Which occupied and virtual blocks of T1 and T2 matter: 10 electrons in 8 orbitals of the molecule [NH2][GaH][Cl] with its Ga–Cl bond stretched to 3.30 Å

The molecule ClGaH₃N (SMILES [NH2][GaH][Cl]), with its Ga–Cl bond stretched from 2.07 to 3.30 Å. It lies in the xy plane. Bond lengths in Å: Ga–H6 1.54. We keep 10 electrons in 8 localized RHF/def2-SVP orbitals, and freeze the other 48. Filled in the mean field: 1 = s(Cl), 2 = σ(Ga–H6), 3 = σ(Ga–Cl), 4 = pz(Cl), 5 = p(Cl). Empty: 6 = pz(Ga), 7 = σ*(Ga–Cl), 8 = σ*(Ga–H6).

H = Σ h_pq E_pq + ½ Σ (pq|rs)(E_pq E_rs − δ_qr E_ps), where E_pq = a_p†a_q + b_p†b_q, and a and b annihilate up and down electrons. Our bounds are for this finite model, defined by these rounded integrals, with h_pq = h_qp, (pq|rs) = (qp|rs) = (rs|pq) and all others zero. Repulsion integrals under 8 were replaced by their mean field. All energies are in millihartree.
h11 = −4400, h22 = −2235, h33 = −3568, h44 = −3762, h55 = −3760, h66 = −1742, h77 = −2243, h88 = −1728, h12 = −1, h13 = −210, h17 = 46, h18 = 2, h23 = −13, h25 = 1, h27 = −127, h28 = −25, h37 = 532, h38 = 191, h46 = 129, h58 = −63, h78 = −334
(11|11) = 588, (11|22) = 126, (11|33) = 434, (11|44) = 519, (11|55) = 518, (11|66) = 143, (11|77) = 230, (11|88) = 138, (22|22) = 534, (22|33) = 168, (22|44) = 131, (22|55) = 132, (22|66) = 286, (22|77) = 273, (22|88) = 477, (33|33) = 447, (33|44) = 412, (33|55) = 412, (33|66) = 187, (33|77) = 272, (33|88) = 179, (44|44) = 521, (44|55) = 462, (44|66) = 150, (44|77) = 227, (44|88) = 142, (55|55) = 519, (55|66) = 149, (55|77) = 227, (55|88) = 143, (66|66) = 311, (66|77) = 265, (66|88) = 285, (77|77) = 302, (77|88) = 272, (88|88) = 462
(13|13) = 69, (14|14) = 109, (15|15) = 109, (17|17) = 20, (26|26) = 26, (27|27) = 24, (28|28) = 117, (34|34) = 27, (35|35) = 27, (37|37) = 60, (38|38) = 11, (45|45) = 29, (67|67) = 16, (68|68) = 29, (78|78) = 27
(11|13) = −24, (11|17) = 17, (11|18) = 16, (11|27) = 15, (11|28) = 12, (11|37) = −114, (11|38) = −43, (11|46) = −28, (11|58) = 14, (11|78) = 32, (22|13) = 9, (22|17) = −11, (22|18) = −9, (22|23) = −19, (22|27) = −11, (22|28) = −87, (22|37) = 42, (22|38) = 40, (22|46) = 8, (22|78) = −15, (33|13) = 46, (33|17) = −20, (33|23) = 8, (33|27) = 22, (33|28) = 19, (33|37) = −72, (33|38) = −32, (33|46) = −14, (33|78) = 34, (44|13) = 15, (44|27) = 16, (44|28) = 13, (44|37) = −94, (44|38) = −37, (44|46) = −26, (44|58) = 11, (44|78) = 30, (55|13) = 16, (55|27) = 16, (55|28) = 13, (55|37) = −94, (55|38) = −37, (55|46) = −22, (55|58) = 13, (55|78) = 30, (66|13) = 12, (66|17) = −12, (66|28) = 33, (66|37) = 41, (66|38) = 17, (66|46) = 9, (77|13) = 20, (77|17) = −15, (77|23) = 8, (77|27) = 9, (77|28) = 30, (77|37) = 23, (77|78) = 11, (88|13) = 10, (88|17) = −11, (88|18) = −9, (88|23) = −14, (88|28) = −87, (88|37) = 39, (88|38) = 37, (88|78) = −13
(13|17) = −36, (13|18) = −12, (14|16) = −9, (14|34) = 18, (15|35) = 18, (23|28) = 17, (26|68) = 25, (27|78) = 22, (28|37) = 8, (28|38) = −9, (28|78) = 11, (34|47) = −11, (35|57) = −11, (36|68) = 8, (37|38) = 20, (37|46) = 10

We want the energy E of the lowest singlet to within 0.4, using only some blocks of the three-index conditions. A block takes each factor from one class of the mean field's orbitals: occupied (o), {1,2,3,4,5}; virtual (v), {6,7,8}. The variational 2-RDM (two-electron reduced density matrix) lower bound, or bootstrap, is a semidefinite program. Its unknowns are the one- and two-body moments (expectation values), and it minimizes ⟨H⟩ under conditions that the true state meets. The moments that it finds, the minimizer, need not be those of any state. They can be taken real, and averaged over spin rotations and the changes of orbitals' signs that leave H unchanged. We start with the sum rules ⟨N⟩ = 10, ⟨E_pq N⟩ = 10⟨E_pq⟩ and ⟨S²⟩ = 0, and with ⟨O†O⟩ ≥ 0 for every O that removes two electrons (the P condition), adds two (Q) or moves one (G). At each step we try further conditions, shortlist them, and from that list keep the cheapest that meets the target, or else the cheapest that gains at least two thirds as much as the best. A new block can be a matrix of its own, or share one with other blocks, which adds the entries between them. If it joins the last matrix that we kept, we count only the rise in cost.

For orbital 1, say, α1 = a1†a1, β1 = b1†b1, α1′ = 1 − α1, n1 = E11, m1 = 2 − n1, S1 is its spin, and z1 and d1 project on zero and double occupation. A configuration lists the number of electrons in each orbital. The upper bound comes from a truncated configuration-interaction (CI) trial state, here CISDT (up to three electrons moved from 22222000), at −20348.200. Its main configurations, with their weights rounded down, are 22222000 96.4%, 22022020 1.1%, 20222002 1.0%, 22122010 0.45%, 22022011 0.35%, 22122001 0.10%. We build several such states with the help of full CI, which is affordable here, and pick one with a small error. Full CI also guides the search, by showing how much is left to gain. Numbers are computed in floating point unless they are called proved. Proved bounds are rounded outwards. Unproved energies and gains can be off by 1 in their last digit, as we round them so that they add up. Working uses the printed numbers, an expectation value given without working uses the unrounded moments, and a 0 may be a small number rounded.

Step 1. P, Q and G give −20349.381, which leaves a gap of 1.181. We show a few of the moments, rounded, in units of 10⁻⁴. We mostly pick ones that differ a lot from the trial state's, or that a test below depends on.
moment | meaning | trial state | minimizer
z2 | σ(Ga–H6) empty | 120 | 129
m2m3 | holes in σ(Ga–H6) times holes in σ(Ga–Cl) | 9 | 111
m2n7 | holes in σ(Ga–H6) times electrons in σ*(Ga–Cl) | 25 | 103
m2n8 | holes in σ(Ga–H6) times electrons in σ*(Ga–H6) | 453 | 490
E73 | an electron from σ(Ga–Cl) to σ*(Ga–Cl) | 817 | 821
E72² | a pair from σ(Ga–H6) to σ*(Ga–Cl) | −368 | −576
E82E37 | electrons from σ(Ga–H6) to σ*(Ga–H6) and from σ*(Ga–Cl) to σ(Ga–Cl) | 27 | 69
Against the trial state, the minimizer changes the terms of H that move no electrons by +3.01. Among the others, it saves most on moving a pair from σ(Ga–H6) to σ*(Ga–Cl) (−0.50), then an electron from σ(Ga–Cl) to σ*(Ga–Cl) (−0.45), then a pair from σ(Ga–H6) to pz(Ga) (−0.41).
With K = n6 + n7 + n8 electrons excited, ⟨K(K − 1)⟩/⟨K⟩ would be 1 for double excitations alone. It is 0.91 in the trial state and 1.28 in the minimizer, whose excitations come in larger bunches.

To find the numbered tests, we scan thousands of simple three-index inequalities at the minimizer, and pick a few that it breaks, favouring short ones with a large estimated gain.

Erdahl's T1 condition is ⟨O†O + OO†⟩ ≥ 0 for any sum O of products of three annihilators. The three-body terms cancel.
(1) This tests the amplitude for moving two electrons from σ(Ga–H6) and σ*(Ga–Cl) to σ(Ga–Cl) and σ*(Ga–H6) with the T1 operators u = b2a7a8, v = a2b7a8 and w = a3a8b8, writing (u,v) for ⟨u†v + vu†⟩.
(u,u) = ⟨β2α7α8 + β2′α7′α8′⟩ = ⟨β2′ − β2′α7 − β2′α8 + α7α8⟩ = 132 − 25 − 123 + 14 = −2, which is already impossible
(v,v) = ⟨α2β7α8 + α2′β7′α8′⟩ = ⟨α2′ − α2′β7 − α2′α8 + β7α8⟩ = 132 − 25 − 122 + 34 = 19
(w,w) = ⟨α3α8β8 + α3′α8′β8′⟩ = ⟨α3′ − α3′α8 − α3′β8 + α8β8⟩ = 210 − 50 − 41 + 126 = 245
(u,v) = ⟨−a2†b7†b2a7⟩ = −2
(u,w) = ⟨a3†b8†b2a7⟩ = 35
(v,w) = ⟨−a3†b8†b7a2⟩ = −36
For O = 6u − v − w, (O,O) = 36(−2) + 19 + 245 − 12(−2) − 12(35) + 2(−36) = −276, which is impossible. The trial state gives 290.

T2 is like T1, but for products of a creator followed by two annihilators.
(2) This tests the amplitude for moving two electrons from σ(Ga–H6) and σ*(Ga–Cl) to σ(Ga–Cl) and σ*(Ga–H6) with the T2 operators u = b2†a2a3, v = b7†a2a8 and w = b8†a2a7.
(u,u) = ⟨α2β2′α3 + α2′β2α3′⟩ = ⟨β2′ − α2′β2′ + α2′α3′ − β2′α3′⟩ = 132 − 129 + 27 − 29 = 1
(v,v) = ⟨α2β7′α8 + α2′β7α8′⟩ = ⟨α8 + α2′β7 − α2′α8 − β7α8⟩ = 154 + 25 − 122 − 34 = 23
(w,w) = ⟨α2α7β8′ + α2′α7′β8⟩ = ⟨α7 − α2′α7 + α2′β8 − α7β8⟩ = 187 − 27 + 123 − 34 = 249
(u,v) = ⟨−a8†b2†b7a3⟩ = 3
(u,w) = ⟨−a3†b8†b2a7⟩ = −35
(v,w) = ⟨−a8†b8†b7a7⟩ = −51
For O = 6u + v + w, (O,O) = 36(1) + 23 + 249 + 12(3) + 12(−35) + 2(−51) = −178, which is impossible. The trial state gives 85.

A condition's cost is its number of Lagrange multipliers: one for an equation or inequality, and r(r + 1)/2 for each spin block with r rows, which makes 6304 for P, Q and G. Its least eigenvalue is that of its matrix at the current minimizer, in the moments' units, with a row for each distinct product of operators. Its gain is the rise in the bound when we add it and solve again.
condition | cost | least eigenvalue | gain
T1 on ooo | 875 | 9659 | 0.000
T1 on oov | 3315 | −3.8 | 0.036
T1 on ovv | 1155 | −12 | 0.135
T1 on vvv | 37 | 9646 | 0.000
T2 on o†oo | 9150 | 0 | 0.000
T2 on o†ov | 14175 | −11 | 0.087
T2 on o†vv | 1155 | 9646 | 0.000
T2 on v†oo | 3315 | 9652 | 0.000
T2 on v†ov | 5130 | −5.1 | 0.132
T2 on v†vv | 423 | 0.13 | 0.000
We keep T1 on ovv, and the gap falls to 1.046.

Step 2.
moment | meaning | trial state | minimizer
d6 | pz(Ga) doubly occupied | 5 | 14
m2m3 | holes in σ(Ga–H6) times holes in σ(Ga–Cl) | 9 | 69
m2n6 | holes in σ(Ga–H6) times electrons in pz(Ga) | 19 | 77
S4·S6 | spin correlation of pz(Cl) and pz(Ga) | −9 | −15
E82² | a pair from σ(Ga–H6) to σ*(Ga–H6) | −2052 | −2089
⟨K(K − 1)⟩/⟨K⟩ is 1.19, against 0.91 in the trial state.

(3) This tests a diagonal element of T2 on pz(Cl) and pz(Ga), with u = b6†a4a6.
(u,u) = ⟨α4α6β6′ + α4′α6′β6⟩ = ⟨α6 − α4′α6 + α4′β6 − α6β6⟩ = 22 − 13 + 3 − 14 = −2, which is impossible. The trial state gives 0.

(4) This tests the amplitude for moving a pair from σ(Ga–H6) to σ*(Ga–H6) with the T1 operators u = a2b2a6, v = a3b3a6 and w = a6a8b8.
(u,u) = ⟨α2β2α6 + α2′β2′α6′⟩ = ⟨α6 + α2′β2′ − α2′α6 − β2′α6⟩ = 22 + 129 − 19 − 19 = 113
(v,v) = ⟨α3β3α6 + α3′β3′α6′⟩ = ⟨α6 + α3′β3′ − α3′α6 − β3′α6⟩ = 22 + 164 − 10 − 9 = 167
(w,w) = ⟨α6α8β8 + α6′α8′β8′⟩ = ⟨1 − α6 − α8 − β8 + α6α8 + α6β8 + α8β8⟩ = 10000 − 22 − 153 − 153 + 10 + 9 + 124 = 9815
(u,v) = ⟨a3†b3†b2a2⟩ = 58
(u,w) = ⟨a8†b8†b2a2⟩ = −1044
(v,w) = ⟨a8†b8†b3a3⟩ = −194
For O = 10u − 2v + w, (O,O) = 100(113) + 4(167) + 9815 − 40(58) + 20(−1044) − 4(−194) = −641, which is impossible. The trial state gives 821.

From here on we list a block on its own only if its least eigenvalue is negative, and among the six lowest for single blocks. We try only a few shared matrices: up to five that add a block to the last matrix that we kept and, from step 3, up to two that pair new blocks of the other type, T1 or T2. Where there are more to choose from, we compare their least eigenvalues, and favour low ones. We solve with 12 conditions, and list 7.
condition | cost | least eigenvalue | gain
T1 on oov | 3315 | −0.92 | 0.004
T2 on o†oo | 9150 | 0 | 0.000
T2 on o†ov | 14175 | −1.5 | 0.005
T2 on v†ov | 5130 | −2.6 | 0.043
T1 on ovv and ooo in one matrix | 2825 | −9.4 | 0.158
T1 on ovv and oov in one matrix | 7140 | −12 | 0.214
T1 on ovv and vvv in one matrix | 412 | −2.8 | 0.029
The last addition has cut the gain of T2 on o†ov from 0.087 to 0.005. We keep T1 on ovv and ooo in one matrix, and the gap falls to 0.888.

Step 3. The unit is now 10⁻⁵.
moment | meaning | trial state | minimizer
d6 | pz(Ga) doubly occupied | 47 | 110
m2m3 | holes in σ(Ga–H6) times holes in σ(Ga–Cl) | 85 | 485
m2n6 | holes in σ(Ga–H6) times electrons in pz(Ga) | 185 | 547
m2n7 | holes in σ(Ga–H6) times electrons in σ*(Ga–Cl) | 248 | 662
E82² | a pair from σ(Ga–H6) to σ*(Ga–H6) | −20519 | −20992
⟨K(K − 1)⟩/⟨K⟩ is 1.10, against 0.91 in the trial state.

(5) This tests the amplitude for moving two electrons from σ(Ga–H6) and pz(Cl) to σ(Ga–Cl) and pz(Ga) with the T1 operators u = b2a4a6 and v = a3a6b6.
(u,u) = ⟨β2α4α6 + β2′α4′α6′⟩ = ⟨α6 + β2′α4′ − β2′α6 − α4′α6⟩ = 185 + 68 − 138 − 121 = −6, which is already impossible
(v,v) = ⟨α3α6β6 + α3′α6′β6′⟩ = ⟨α3′ − α3′α6 − α3′β6 + α6β6⟩ = 2085 − 77 − 68 + 110 = 2050
(u,v) = ⟨a3†b6†b2a4⟩ = 126
For O = 20u − v, (O,O) = 400(−6) + 2050 − 40(126) = −5390, which is impossible. The trial state gives 2291.

(6) This tests the amplitude for moving two electrons from σ(Ga–H6) and pz(Cl) to σ(Ga–Cl) and pz(Ga) with the T2 operators u = b6†a4a6 and v = b2†a3a6.
(u,u) = ⟨α4α6β6′ + α4′α6′β6⟩ = ⟨α6 − α4′α6 + α4′β6 − α6β6⟩ = 185 − 121 + 27 − 110 = −19, which is already impossible
(v,v) = ⟨β2′α3α6 + β2α3′α6′⟩ = ⟨α3′ − β2′α3′ + β2′α6 − α3′α6⟩ = 2085 − 132 + 138 − 77 = 2014
(u,v) = ⟨−a3†b6†b2a4⟩ = −126
For O = 20u + v, (O,O) = 400(−19) + 2014 + 40(−126) = −10626, which is impossible. The trial state gives 1798.

We solve with 12 conditions, and list 8.
condition | cost | least eigenvalue | gain
T1 on oov | 3315 | −9.3 | 0.001
T2 on o†oo | 9150 | −0.03 | 0.000
T2 on o†ov | 14175 | −4.2 | 0.000
T2 on v†ov | 5130 | −24 | 0.038
T1 on ovv, ooo and oov in one matrix | 10440 | −97 | 0.211
T1 on ovv, ooo and vvv in one matrix | 742 | −24 | 0.038
T2 on o†ov and v†ov in one matrix | 36180 | −75 | 0.191
T2 on o†oo and o†ov in one matrix | 45825 | −57 | 0.057
We keep T1 on ovv, ooo and oov in one matrix, and the gap falls to 0.677.

Step 4.
moment | meaning | trial state | minimizer
d6 | pz(Ga) doubly occupied | 47 | 89
m2m3 | holes in σ(Ga–H6) times holes in σ(Ga–Cl) | 85 | 389
m2n7 | holes in σ(Ga–H6) times electrons in σ*(Ga–Cl) | 248 | 582
S4·S6 | spin correlation of pz(Cl) and pz(Ga) | −91 | −136
E82² | a pair from σ(Ga–H6) to σ*(Ga–H6) | −20519 | −20943
Against the trial state, the minimizer changes the terms of H that move no electrons by +2.13. Among the others, it saves most on moving a pair from σ(Ga–H6) to σ*(Ga–H6) (−0.50), then a pair from σ(Ga–Cl) to σ*(Ga–Cl) (−0.37), then an electron from σ*(Ga–Cl) to σ*(Ga–H6) (−0.29).

(7) This tests the spins and occupations of pz(Cl), p(Cl) and pz(Ga) with the T2 operators u = b6†a4a6 and v = b5†a4a5.
(u,u) = ⟨α4α6β6′ + α4′α6′β6⟩ = ⟨α6 − α4′α6 + α4′β6 − α6β6⟩ = 167 − 92 + 2 − 89 = −12, which is already impossible
(v,v) = ⟨α4α5β5′ + α4′α5′β5⟩ = ⟨β5′ + α4′α5′ − α4′β5′ − α5′β5′⟩ = 4 + 0 − 0 − 3 = 1
(u,v) = ⟨−a5†b6†b5a6⟩ = 0
For O = 4u + v, (O,O) = 16(−12) + 1 + 8(0) = −191, which is impossible. The trial state gives 4.1.

We solve with 10 conditions, and list 5.
condition | cost | least eigenvalue | gain
T2 on o†ov | 14175 | −0.11 | 0.000
T2 on v†ov | 5130 | −14 | 0.023
T1 on ovv, ooo, oov and vvv in one matrix | 1372 | −53 | 0.199
T2 on o†vv and v†ov in one matrix | 11010 | −22 | 0.054
T2 on o†ov and v†oo in one matrix | 30990 | −19 | 0.024
We keep T1 on ovv, ooo, oov and vvv in one matrix, and the gap falls to 0.478.

Step 5.
moment | meaning | trial state | minimizer
m3 | holes in σ(Ga–Cl) | 3800 | 4027
n7 | electrons in σ*(Ga–Cl) | 3424 | 3652
m2m3 | holes in σ(Ga–H6) times holes in σ(Ga–Cl) | 85 | 269
E73² | a pair from σ(Ga–Cl) to σ*(Ga–Cl) | −20607 | −21259
E82² | a pair from σ(Ga–H6) to σ*(Ga–H6) | −20519 | −20942

We solve with 8 conditions, and list 4.
condition | cost | least eigenvalue | gain
T2 on o†ov | 14175 | −1.2 | 0.000
T2 on v†ov | 5130 | −11 | 0.012
T2 on o†ov and v†oo in one matrix | 30990 | −17 | 0.016
T2 on o†oo and v†ov in one matrix | 27780 | −14 | 0.021
We keep T2 on o†oo and v†ov in one matrix, and the gap falls to 0.457.

Step 6.
moment | meaning | trial state | minimizer
m3 | holes in σ(Ga–Cl) | 3800 | 4023
n7 | electrons in σ*(Ga–Cl) | 3424 | 3644
m2m3 | holes in σ(Ga–H6) times holes in σ(Ga–Cl) | 85 | 247
E73² | a pair from σ(Ga–Cl) to σ*(Ga–Cl) | −20607 | −21255
E82² | a pair from σ(Ga–H6) to σ*(Ga–H6) | −20519 | −20949

We solve with 8 conditions, and list 5.
condition | cost | least eigenvalue | gain
T2 on o†ov | 14175 | −0.06 | 0.000
T2 on o†oo, v†ov and o†ov in one matrix | 53550 | −17 | 0.034
T2 on o†oo, v†ov and o†vv in one matrix | 12255 | −15 | 0.025
T2 on o†oo, v†ov and v†oo in one matrix | 22290 | −7.4 | 0.013
T2 on o†oo, v†ov and v†vv in one matrix | 7083 | −3.7 | 0.014
We keep T2 on o†oo, v†ov and o†vv in one matrix, and the gap falls to 0.432.

Step 7.
moment | meaning | trial state | minimizer
m3 | holes in σ(Ga–Cl) | 3800 | 4015
n7 | electrons in σ*(Ga–Cl) | 3424 | 3637
m2m3 | holes in σ(Ga–H6) times holes in σ(Ga–Cl) | 85 | 255
E73² | a pair from σ(Ga–Cl) to σ*(Ga–Cl) | −20607 | −21259
E82² | a pair from σ(Ga–H6) to σ*(Ga–H6) | −20519 | −20944
Against the trial state, the minimizer changes the terms of H that move no electrons by +1.69. Among the others, it saves most on moving a pair from σ(Ga–H6) to σ*(Ga–H6) (−0.50), then a pair from σ(Ga–Cl) to σ*(Ga–Cl) (−0.39), then an electron from σ(Ga–Cl) to σ*(Ga–Cl) (−0.24).

We solve with 6 conditions, and list 3.
condition | cost | least eigenvalue | gain
T2 on o†oo, v†ov, o†vv and o†ov in one matrix | 61425 | −23 | 0.090
T2 on o†oo, v†ov, o†vv and v†oo in one matrix | 26115 | −13 | 0.020
T2 on o†oo, v†ov, o†vv and v†vv in one matrix | 8433 | −8.0 | 0.032
We keep T2 on o†oo, v†ov, o†vv and v†vv in one matrix, and the gap falls to 0.400.

T2′ extends T2 by letting each of its two squares add its own single annihilators, on any of the same orbitals, to O.
These seven additions cost 64260, and meet the target, to these digits. Leaving out each matrix in turn would lose 0.204 and 0.078. For comparison, P, Q and G would leave 0.478 with all of T1 at a cost of 15792, or 0.277 with all of T2′ at a cost of 164856.

For the conditions that we kept, the Lagrange multipliers write H as a constant plus terms with nonnegative expectation values (a sum-of-squares certificate, too long to print). Rounding them and the trial state, checking in exact arithmetic and rounding the result outwards proves −20348.601 ≤ E ≤ −20348.200. Strictly, that window is slightly wider than the target.
Evaluating the certificate in the trial state shows where the remaining gap is, rounded so as to add up: 0.067 in P, 0.054 in Q, 0.108 in G, 0.069 in T1 on ovv, ooo, oov and vvv in one matrix and 0.102 in T2 on o†oo, v†ov, o†vv and v†vv in one matrix. Full CI gives −20348.464, so 0.264 of the gap is the trial state's own error.